The transverse-field Ising model on a wheel of 8 with spokes to alternate sites, at Γ = 1

With Pauli matrices on 9 sites, H = C − Γ Σ Xᵢ and C = Σ J ZᵢZⱼ over 12 bonds:
J = 2 on 1–9, 3–9, 5–9, 7–9
J = 1 on 2–3, 5–6
J = −1 on 1–2, 1–8, 3–4, 4–5, 6–7, 7–8
Bound the lowest energy E₀.

Bounds are rounded outwards (lower ones down, upper ones up), and the values g(b) are rounded down before they are summed. Errors come from the printed bounds.

C is least, −12, in 8 configurations, such as {1,3,4,5,7,8} down, which frustrates 1–2, 6–7. So −12 − 9×1 = −21 ≤ E₀ ≤ −12. Give each site half of its bonds' energy, of size at most ½Σ|J|. Xᵢ anticommutes with that, so E₀ ≥ −4×√(1² + 1²) − 4×√(1² + 2²) − √(1² + 4²) ≥ −18.725. That ignores frustration. Sharing out only 0.6C, and bounding the rest by C's minimum, E₀ ≥ −0.4×12 − 4×√(1² + 0.6²) − 4×√(1² + 1.2²) − √(1² + 2.4²) ≥ −18.313.

No off-diagonal element is positive, so E₀ ≥ min Hψ/ψ over configurations, for any ψ > 0 (Barta). Take ψ = r^(C/2) with r = 0.736. If flipping site i raises C by 2bᵢ, then Hψ/ψ = Σ g(bᵢ) with g(b) = −b/2 − 0.736ᵇ, which is at least −4.087 at b = 8, −2.294 at 4, −1.542 at 2, −1 at 0, −0.847 at −2, −1.408 at −4, −7.614 at −8. The worst configuration at each value of C:
C | configurations | down spins of the worst | Hψ/ψ
−12 | 8 | {1,3,4,5,7,8} | g(8) + 2g(4) + 4g(2) + 2g(0) ≥ −16.843
−8 | 52 | {1,3,4,5,7} | g(8) + 2g(4) + g(2) + 4g(0) + g(−2) ≥ −15.064
−4 | 104 | {1,3,4,5,6,8} | 2g(4) + 3g(2) + 2g(0) + g(−2) + g(−4) ≥ −13.469
0 | 184 | {3,4} | g(4) + 2g(2) + 4g(0) + 2g(−4) ≥ −12.194
4 | 104 | {} | 2g(2) + 4g(0) + 2g(−2) + g(−8) ≥ −16.392
8 | 52 | {4} | g(2) + 4g(0) + g(−2) + 2g(−4) + g(−8) ≥ −16.819
12 | 8 | {4,8} | 2g(0) + 4g(−2) + 2g(−4) + g(−8) ≥ −15.818
So Barta's bound is E₀ ≥ −16.843.

The eigenvector certifies −15.30515 ≤ E₀ ≤ −15.30514. It has mean X ≈ 0.51, and weight ≈ 0.75 on the 8 minima of C. Optimized Barta and Rayleigh bounds, with sizes counted after symmetry, and errors from that upper end relative to the 3.30514 that it gains below −12:
  log ψ ∝ C (1 parameter): −16.839 (46%) and −14.947 (11%)
  a weight per bond (6 parameters): −16.167 (26%) and −15.117 (5.7%)
  + ZᵢZⱼ at distance 2 (15 parameters): −15.500 (5.9%) and −15.246 (1.8%)
  + all ZᵢZⱼ (21 parameters): −15.432 (3.8%) and −15.262 (1.3%)
  + any function of each bᵢ (25 parameters): −15.373 (2.1%) and −15.287 (0.55%)
Minimizing ⟨H⟩ subject only to ⟨O†O⟩ ≥ 0 needs no enumeration. It gives −15.707 (12%; 69 moments) with O spanned by 1 and single Paulis, −15.687 (12%; 133 moments) with bond ZZ too and −15.331 (0.78%; 730 moments, 0.2 s) with all bond strings.

The two simple lower bounds at other fields, each retuned, with wC shared out among the sites and the rest bounded by C's minimum:
Γ | w | anticommutation ≥ | r | Barta ≥ | E₀ ≤
0.25 | 0.15 | −13.58 | 0.603 | −12.94 | −12.58
3 | 1 | −32.08 | 0.8611 | −31.11 | −29.10
10 | 1 | −91.77 | 0.9518 | −91.39 | −90.60